A sum of squares for two coupled anharmonic coordinates

(a) A particle in two dimensions has H = −∇² + V with V = 9x²y² + x²/4 + 2y² (ħ²/2m = 1). E₀ is its lowest energy. Enclose E₀ between a sum of squares and a Gaussian.
(b) As in (a), with V = 9x²y² + 4x² + 2y².

Bounds are rounded outwards (lower ones down, upper ones up). Gaps and percentages come from the rounded numbers as printed.

(a) For any real vector field W, H = ΣAᵢ†Aᵢ + U with Aᵢ = ∂ᵢ + Wᵢ and U = V + div W − |W|². So E₀ ≥ min U.

W = (x/2, y/2) has div W = 1 and |W|² = x²/4 + y²/4, so
  U = 9x²y² + 7y²/4 + 1
and E₀ ≥ 1.

W = (x/2, 4y/3) has div W = 11/6 and |W|² = x²/4 + 16y²/9, so
  U = 9x²y² + 2y²/9 + 11/6
and E₀ ≥ 11/6 > 1.83.

Upper bound. Let ψ² be Gaussian with variances (α, β) and mean 0, so that its kinetic energy is 1/(4α) + 1/(4β). Here ⟨V⟩ = 9αβ + α/4 + 2β. With α = 1/4 and β = 1/4, E₀ ≤ (1 + 1) + (9/16 + 1/16 + 1/2) = 25/8 < 3.13.

So 1.83 ≤ E₀ ≤ 3.13, a gap of 44% of the zero-point energy. Numerically (uncertified) E₀ ≈ 2.973. On the same scale the lower bounds 1.00 and 1.83 miss it by 66% and 38%, and the upper by 5.3%.

(b) W = (7x/5, 7y/5) has div W = 14/5 and |W|² = 49x²/25 + 49y²/25, so
  U = 9x²y² + 51x²/25 + y²/25 + 14/5
and E₀ ≥ 14/5 = 2.8.

W = (2x, 7y/5) has div W = 17/5 and |W|² = 4x² + 49y²/25, so
  U = 9x²y² + y²/25 + 17/5
and E₀ ≥ 17/5 = 3.4.

Upper bound. Here ⟨V⟩ = 9αβ + 4α + 2β. With α = 1/5 and β = 3/10, E₀ ≤ (5/4 + 5/6) + (27/50 + 4/5 + 3/5) = 1207/300 < 4.03.

So 3.40 ≤ E₀ ≤ 4.03, a gap of 16% of the zero-point energy. Numerically (uncertified) E₀ ≈ 3.961. On the same scale the lower bounds 2.80 and 3.40 miss it by 29% and 14%, and the upper by 1.7%.